Is there a gap in a chain of 3 species with biased exchange?

Each site of an infinite chain has the states |0⟩, |1⟩, |2⟩, and H = Σhᵢ, where hᵢ acts on 2 consecutive sites as P₁ + P₂ + P₃, with orthogonal projectors on
P₁: |01⟩ − 4|10⟩
P₂: 2|02⟩ − 3|20⟩
P₃: |12⟩ − 2|21⟩
Bound Δ, the infimum of the positive spectrum over all finite defects and domain walls between zero-energy states.

All bounds are rounded outwards (lower ones down, upper ones up). The factor after “at least” comes from the printed bounds, and is rounded down.

The moves conserve the counts N(1) and N(2). Up to period 3, the repeating patterns on which no term acts are 0, 1 and 2.

Upper bounds. H maps a finite defect in such patterns only to other shapes and positions of it, and any positive level among these is at least Δ (z is the Bloch phase per step, tried at ±1). A search of hundreds of defects for low levels gave these examples:
- …000 1 000… only hops, in steps of 1. On it 17H = 17 − 4z − 4z⁻¹. At z = 1 this is 9/17.
- …111 2 111… only hops, in steps of 1. On it 5H = 5 − 2z − 2z⁻¹. At z = 1 this is 1/5.
- …000 2 000… only hops, in steps of 1. On it 13H = 13 − 6z − 6z⁻¹. At z = 1 this is 1/13.

On 3 sites, h₁+h₂ splits the strings on which it acts into connected classes:
001 010 100 (and 1 more with this spectrum): [[1,−4,0], [−4,17,−4], [0,−4,16]]/17, eigenvalues 0, 13/17, 21/17
002 020 200 (and 1 more with this spectrum): [[4,−6,0], [−6,13,−6], [0,−6,9]]/13, eigenvalues 0, 7/13, 19/13
012 021 102 120 201 210: [[286,−442,−260,0,0,0], [−442,1224,0,0,−510,0], [−260,0,1380,−510,0,0], [0,0,−510,986,0,−442], [0,−510,0,0,830,−260], [0,0,0,−442,−260,1924]]/1105, characteristic polynomial x(x − 2)(221x² − 442x + 168)², eigenvalues 0, 0.510 (×2), 1.49 (×2), 2
112 121 211 (and 1 more with this spectrum): [[1,−2,0], [−2,5,−2], [0,−2,4]]/5, eigenvalues 0, 3/5, 7/5

Lower bounds. Let εₘ be the least nonzero level of m consecutive terms with open ends. Terms more than 1 apart commute, so their products are ≥ 0, and ‖h‖ ≤ 1. Squaring the block and adding its translates, as Knabe did, then gives Δ ≥ (mεₘ − 1)/(m − 1). Gosset and Mozgunov's weights j(m + 1 − j) on the terms give (28/27)(ε₆ − 3/28) at m = 6. A semidefinite program also finds a γ for which H² − γH splits into positive m-term pieces and positive distant products, so Δ ≥ γ.
m | largest matrix | εₘ ≥ | in the class of | Knabe | Gosset–Mozgunov | unknowns in the program | γ | seconds
2 | 6 | 0.5102 | 012 | 0.0204 | 0.0204 | 3 | 0.0769230 | 0.03
3 | 12 | 0.3232 | 0122 | none | 0.0322 | – | not run | <0.01
4 | 30 | 0.2352 | 01222 | none | 0.0419 | – | not run | 0.02
5 | 90 | 0.1874 | 012222 | none | 0.0487 | – | not run | 0.05
6 | 210 | 0.1586 | 0122222 | none | 0.0533 | – | not run | 0.2

A short certificate, checked exactly, is M = {h₁,h₂} + ΣᵢΣ_P aᵢ(P) Pᵢ ≥ 0, where h = ΣP:
projector | a₁, a₂ | 1 − Σa
P₁ | 2/3, 10/39 | 1/13
P₂ | 6/13, 6/13 | 1/13
P₃ | 1/3, 23/39 | 1/13
The anticommutators have total weight 1 at distance 1, as in H², and farther terms commute and have products ≥ 0. So the translates of M add up to at most H² − (1/13)H, and Δ ≥ 1/13. On each class of connected states on which a term acts, M is
001 010 100 (and 1 more with this spectrum): [[170,−836,624], [−836,4410,−4264], [624,−4264,7072]]/11271, eigenvalues 0, 0.119, 0.914
002 020 200 (and 1 more with this spectrum): [[24,−60,36], [−60,150,−90], [36,−90,54]]/169, eigenvalues 0 (×2), 228/169
012 021 102 120 201 210: eigenvalues 0, 0.0107, 0.0126, 1.49, 1.51, …
112 121 211 (and 1 more with this spectrum): [[115,−308,156], [−308,837,−442], [156,−442,260]]/975, characteristic polynomial x(24375x² − 30300x + 749), eigenvalues 0, 0.0252, 1.22

The certificate meets the last defect's level, so Δ = 1/13 exactly. The level ε₆ exceeds Δ by a factor of at least 2.0.